Anticommuting sets for the Majorana–Hubbard model on a graph of eight sites and ten bonds

The γᵢ are Hermitian, with γᵢγⱼ + γⱼγᵢ = 2δᵢⱼ, and act on 16 states, of both fermion parities. A string is a Hermitian product such as iγ₁γ₂, and squares to 1. Enclose the lowest eigenvalue E₀ of
  (a) H = 3iγ₁γ₂ + iγ₁γ₃ + iγ₂γ₄ + 3iγ₃γ₅ + 3iγ₃γ₆ + 3iγ₄γ₅ + 3iγ₄γ₆ + iγ₅γ₇ + iγ₆γ₈ + 3iγ₇γ₈ + 2γ₃γ₄γ₅γ₆
  (b) H = 3iγ₁γ₂ + iγ₁γ₃ + iγ₂γ₄ + 3iγ₃γ₅ + 3iγ₃γ₆ + 3iγ₄γ₅ + 3iγ₄γ₆ + 3iγ₅γ₇ + 3iγ₆γ₈ + 2iγ₇γ₈ − γ₃γ₄γ₅γ₆

Bounds are rounded outwards (lower ones down, upper ones up). Percentages come from the rounded numbers as printed.

(a) Giving each term its own lowest eigenvalue, E₀ ≥ −24. These terms anticommute:
  iγ₁γ₂ with iγ₁γ₃, iγ₂γ₄
  iγ₁γ₃ with iγ₃γ₅, iγ₃γ₆, γ₃γ₄γ₅γ₆
  iγ₂γ₄ with iγ₄γ₅, iγ₄γ₆, γ₃γ₄γ₅γ₆
  iγ₃γ₅ with iγ₃γ₆, iγ₄γ₅, iγ₅γ₇
  iγ₃γ₆ with iγ₄γ₆, iγ₆γ₈
  iγ₄γ₅ with iγ₄γ₆, iγ₅γ₇
  iγ₄γ₆ with iγ₆γ₈
  iγ₅γ₇ with iγ₇γ₈, γ₃γ₄γ₅γ₆
  iγ₆γ₈ with iγ₇γ₈, γ₃γ₄γ₅γ₆
A sum Σ aP of mutually anticommuting strings squares to Σ a², so it is at least −√(Σ a²). Splitting the terms into such groups,
  iγ₁γ₃ + 3iγ₃γ₅ + 3iγ₃γ₆ ≥ −√(1 + 9 + 9) = −√19
  iγ₂γ₄ + 3iγ₄γ₅ + 3iγ₄γ₆ ≥ −√(1 + 9 + 9) = −√19
  2γ₃γ₄γ₅γ₆ + iγ₅γ₇ ≥ −√(4 + 1) = −√5
  iγ₆γ₈ + 3iγ₇γ₈ ≥ −√(1 + 9) = −√10
  3iγ₁γ₂ ≥ −3
and E₀ ≥ −3 − √5 − √10 − 2√19 ≥ −17.1162.

Putting a = ⟨P⟩ gives Σ⟨P⟩² ≤ 1 on any such set. These inequalities can be added with weights, even where the sets overlap. The weighted sets
  2 × {iγ₁γ₂, iγ₁γ₃}
  2 × {iγ₁γ₂, iγ₂γ₄}
  4 × {iγ₁γ₃, iγ₃γ₅, iγ₃γ₆}
  4 × {iγ₂γ₄, iγ₄γ₅, iγ₄γ₆}
  2 × {iγ₃γ₅, iγ₄γ₅, iγ₅γ₇}
  3 × {iγ₅γ₇, γ₃γ₄γ₅γ₆}
  2 × {iγ₃γ₆, iγ₄γ₆, iγ₆γ₈}
  1 × {iγ₅γ₇, iγ₇γ₈}
  3 × {iγ₆γ₈, iγ₇γ₈}
add up to 4⟨iγ₁γ₂⟩² + 6⟨iγ₁γ₃⟩² + 6⟨iγ₂γ₄⟩² + 6⟨iγ₃γ₅⟩² + 6⟨iγ₃γ₆⟩² + 6⟨iγ₄γ₅⟩² + 6⟨iγ₄γ₆⟩² + 6⟨iγ₅γ₇⟩² + 5⟨iγ₆γ₈⟩² + 4⟨iγ₇γ₈⟩² + 3⟨γ₃γ₄γ₅γ₆⟩² ≤ 23. By Cauchy–Schwarz, with each squared coupling divided by its coefficient in that sum,
  ⟨H⟩² ≤ 23·(9/4 + 1/6 + 1/6 + 9/6 + 9/6 + 9/6 + 9/6 + 1/6 + 1/5 + 9/4 + 4/3) = 4324/15,
so E₀ ≥ −16.9785.

For an upper bound, take the state with iγ₁γ₂ = iγ₄γ₅ = iγ₃γ₆ = iγ₇γ₈ = −1. Only products of the fixed strings have nonzero means, so ⟨iγ₁γ₃⟩ = ⟨iγ₂γ₄⟩ = ⟨iγ₃γ₅⟩ = ⟨iγ₄γ₆⟩ = ⟨iγ₅γ₇⟩ = ⟨iγ₆γ₈⟩ = 0, ⟨γ₃γ₄γ₅γ₆⟩ = −1. This gives ⟨H⟩ = 3·(−1) + 3·(−1) + 3·(−1) + 3·(−1) + 2·(−1) = −14.

Hence −16.9785 ≤ E₀ ≤ −14, a gap of 21% of the trial energy's depth below the spectrum's mean (at 0). Numerically (uncertified) E₀ ≈ −14.3013, so the lower bound has 90% of the slack. In the numerical ground state the sets have Σ⟨P⟩² ≈ 0.97, 0.97, 0.97, 0.97, 0.97, 0.93, 0.97, 0.97, 0.97. Equality in the bound would need, among other things, ⟨iγ₃γ₅⟩ ≈ −0.68, ⟨iγ₄γ₆⟩ ≈ −0.68 and ⟨iγ₁γ₂⟩ ≈ −1.02, where that state has −0.02, −0.02 and −0.97.

(b) Term by term, E₀ ≥ −26. Grouping the terms,
  3iγ₁γ₂ + iγ₁γ₃ ≥ −√(9 + 1) = −√10
  iγ₂γ₄ − γ₃γ₄γ₅γ₆ ≥ −√(1 + 1) = −√2
  3iγ₃γ₅ + 3iγ₄γ₅ + 3iγ₅γ₇ ≥ −√(9 + 9 + 9) = −3√3
  3iγ₃γ₆ + 3iγ₄γ₆ + 3iγ₆γ₈ ≥ −√(9 + 9 + 9) = −3√3
  2iγ₇γ₈ ≥ −2
and E₀ ≥ −2 − √2 − 6√3 − √10 ≥ −16.9688.

The weighted sets
  3 × {iγ₁γ₂, iγ₁γ₃}
  3 × {iγ₁γ₂, iγ₂γ₄}
  1 × {iγ₁γ₃, iγ₃γ₅, iγ₃γ₆}
  1 × {iγ₂γ₄, iγ₄γ₅, iγ₄γ₆}
  8 × {iγ₃γ₅, iγ₄γ₅, iγ₅γ₇}
  2 × {iγ₅γ₇, γ₃γ₄γ₅γ₆}
  8 × {iγ₃γ₆, iγ₄γ₆, iγ₆γ₈}
  1 × {iγ₅γ₇, iγ₇γ₈}
  3 × {iγ₆γ₈, iγ₇γ₈}
add up to 6⟨iγ₁γ₂⟩² + 4⟨iγ₁γ₃⟩² + 4⟨iγ₂γ₄⟩² + 9⟨iγ₃γ₅⟩² + 9⟨iγ₃γ₆⟩² + 9⟨iγ₄γ₅⟩² + 9⟨iγ₄γ₆⟩² + 11⟨iγ₅γ₇⟩² + 11⟨iγ₆γ₈⟩² + 4⟨iγ₇γ₈⟩² + 2⟨γ₃γ₄γ₅γ₆⟩² ≤ 30. By Cauchy–Schwarz,
  ⟨H⟩² ≤ 30·(9/6 + 1/4 + 1/4 + 9/9 + 9/9 + 9/9 + 9/9 + 9/11 + 9/11 + 4/4 + 1/2) = 3015/11,
so E₀ ≥ −16.5557.

For an upper bound, start from the state with iγ₁γ₂ = iγ₃γ₅ = iγ₄γ₆ = iγ₇γ₈ = −1. With c = cos θ and s = sin θ, U = exp(iθG/2) has U†PU = cP + i·sPG if P anticommutes with G. Apply U in turn for
  G = iγ₆γ₇, c₁ = 15/17, s₁ = −8/17
  G = iγ₃γ₇, c₂ = 15/17, s₂ = −8/17
Only products of the fixed strings have nonzero means in the starting state, so ⟨iγ₁γ₂⟩ = −1, ⟨iγ₁γ₃⟩ = ⟨iγ₂γ₄⟩ = ⟨iγ₃γ₆⟩ = ⟨iγ₄γ₅⟩ = 0, ⟨iγ₃γ₅⟩ = −c₂ = −15/17, ⟨iγ₄γ₆⟩ = −c₁ = −15/17, ⟨iγ₅γ₇⟩ = s₂ = −8/17, ⟨iγ₆γ₈⟩ = s₁ = −8/17, ⟨iγ₇γ₈⟩ = −c₁c₂ = −225/289, ⟨γ₃γ₄γ₅γ₆⟩ = c₁c₂ = 225/289. This gives ⟨H⟩ = 3·(−1) + 3·(−15/17) + 3·(−15/17) + 3·(−8/17) + 3·(−8/17) + 2·(−225/289) − 225/289 = −3888/289 ≤ −13.4532.

Hence −16.5557 ≤ E₀ ≤ −13.4532, a gap of 23% of the trial energy's depth below the spectrum's mean (at 0). Numerically E₀ ≈ −13.9207, so the lower bound has 85% of the slack. In the ground state the sets have Σ⟨P⟩² ≈ 0.97, 0.97, 0.66, 0.66, 0.94, 0.70, 0.94, 0.72, 0.72. Equality in the bound would need, among other things, ⟨iγ₃γ₆⟩ ≈ −0.60, ⟨iγ₄γ₅⟩ ≈ −0.60 and ⟨iγ₇γ₈⟩ ≈ −0.91, where that state has −0.13, −0.13 and −0.66.